Moment bounds for a ligand-bridged chain of ions of spin 1/2, 3/2 and 1/2, with an extra electron

The cluster has seven orbitals and 10 electrons, with model parameters in eV:
- ions A and C: orbital d₁ at ε = −2; U = 4
- ligands L and M: orbital p at ε = 0; no interaction
- ion B: orbitals d₁, d₂ and d₃ at ε = −6.8; U = 4, J = 0.8
Each atom has Σ εᵢnᵢ + U Σ nᵢ↑nᵢ↓, plus Kanamori's (U − 5J/2)nᵢnⱼ − 2J Sᵢ·Sⱼ + J(c†ᵢ↑c†ᵢ↓cⱼ↓cⱼ↑ + h.c.) for each pair of its orbitals. The hopping −t Σσ (c†ᵢσ cⱼσ + h.c.) has t = 1 for A(d₁)–L(p), B(d₁)–L(p), B(d₁)–M(p) and C(d₁)–M(p).

E(S) is this finite model's lowest energy with total spin S, measured from −17.6 eV, the rounded minimum without hopping. Do high-degree operators on single atoms or bilinears between atoms give the better lower bound?

Bounds are rounded outwards (lower ones down, upper ones up). Gaps and percentages come from the printed numbers, and those marked ≤ are rounded up.

Writing n(s) for n electrons with spin s, the interacting atoms have these lowest energies at and near their fillings:
- A and C: 0(0) at 0; 1(1/2) at −2; 2(0) at 0
- B: 2(0) at −10.4; 2(1) at −12; 3(1/2) at −13.2; 3(3/2) at −15.6; 4(0) at −12; 4(1) at −13.6

Without hopping, a lowest state has 1(1/2) on A, 2(0) on L, 3(3/2) on B, 2(0) on M and 2(0) on C, at −2 − 15.6. With it, numerical eigenvectors give E(0) ≤ −1.5602, E(1) ≤ −1.4857 and E(2) ≤ −1.4142. For certified lower bounds we minimize ⟨H⟩ over symmetric moments that make ⟨X†Y⟩ positive semidefinite for X and Y in one list for the whole cluster, in a state annihilated by Σnᵢ − 10, by the total Sᶻ − S and S⁺, and by operators that lead to an impossible sector. The list always has 1, c, c† and the bilinears within each atom.

One route adds the bilinears between atoms, which gives the D, Q and G conditions. The other makes each interacting atom's density matrix positive, and adds the spin-½ parts of its cubic operators c†cc and quintic ones c†c†ccc, with adjoints, in which just one orbital, a hopping one, appears an odd number of times. For example, with B's orbitals numbered in order, the commutator of c₁↑ with that atom's energy is −6.8c₁↑ + 4n₁↓c₁↑ + 1.6n₂↑c₁↑ + 2.4n₂↓c₁↑ − 0.8S⁻₂c₁↓ + 0.8c†₁↓c₂↓c₂↑ + 1.6n₃↑c₁↑ + 2.4n₃↓c₁↑ − 0.8S⁻₃c₁↓ + 0.8c†₁↓c₃↓c₃↑. Spin dressing adds Sᶻc↑ + S⁻c↓, with an ion's spin and another atom's hopping electron.

constraints | moments for each S | seconds | E(0) ≥ | E(1) ≥ | E(2) ≥ | gap/|E(0)|
atomic density matrices | 63, 119, 119 | 0.3 | −2.415 | −2.236 | −1.4143 | 55%
those + cubic | 80, 153, 153 | 0.9 | −1.746 | −1.720 | −1.4143 | 12%
those + cubic + quintic | 110, 213, 213 | 1.2 | −1.679 | −1.660 | −1.4143 | 7.6%
DQG | 138, 319, 319 | 0.8 | −1.5836 | −1.586 | −1.4143 | 1.5%
DQG + atomic density matrices | 157, 357, 357 | 2.0 | −1.5739 | −1.5424 | −1.4143 | 0.88%
both routes | 192, 427, 427 | 2.9 | −1.5709 | −1.5378 | −1.4143 | 0.69%
both + spin dressing | 304, 673, 673 | 6.6 | −1.5659 | −1.5252 | −1.4143 | 0.37%

For the singlet, which hopping takes down to −1.56 eV, the atomic route leaves 5.1 times the gap that DQG does. The trial states put the triplet 74.5 meV above the singlet, and the table proves at least 35 meV. These are some uncertified optimal moments for S = 0, each rounded on its own, where a hop is Σσ (c†c + h.c.).

mean of | first row | with cubic | DQG | last row | trial state, symmetrized
electrons in A(d₁) | 1.323 | 1.391 | 1.239 | 1.230 | 1.228
electrons in L(p) | 1.677 | 1.748 | 1.728 | 1.731 | 1.732
electrons in B(d₁) | 1.000 | 1.286 | 1.076 | 1.084 | 1.083
electrons in B(d₂) | 1.500 | 1.217 | 1.495 | 1.497 | 1.498
spin squared on A | 0.508 | 0.453 | 0.568 | 0.575 | 0.576
spin squared on B | 2.000 | 2.492 | 1.750 | 1.760 | 1.764
hop A(d₁)–L(p) | 0.854 | 0.699 | 0.816 | 0.816 | 0.814
hop L(p)–B(d₁) | 1.000 | 0.693 | 0.705 | 0.692 | 0.688
spin product of A and B | −0.774 | −0.916 | −0.701 | −0.711 | −0.714

Scaling every hopping changes the comparison as follows, leaving out S = 2 (within 1 meV throughout).

S | factor | E(S) ≤ | with cubic | gap | DQG | gap
0 | 0.25 | −0.09746 | −0.1405 | 44% | −0.09769 | 0.24%
0 | 0.5 | −0.3923 | −0.531 | 35% | −0.3955 | 0.82%
0 | 2 | −5.2351 | −5.354 | 2.3% | −5.2674 | 0.62%
0 | 4 | −14.6774 | −14.940 | 1.8% | −14.6844 | 0.048%
1 | 0.25 | −0.1145 | −0.1380 | 21% | −0.292 | 155%
1 | 0.5 | −0.4314 | −0.5213 | 21% | −0.565 | 31%
1 | 2 | −5.1462 | −5.262 | 2.3% | −5.1484 | 0.043%
1 | 4 | −13.71812 | −13.7902 | 0.53% | −13.71867 | ≤0.01%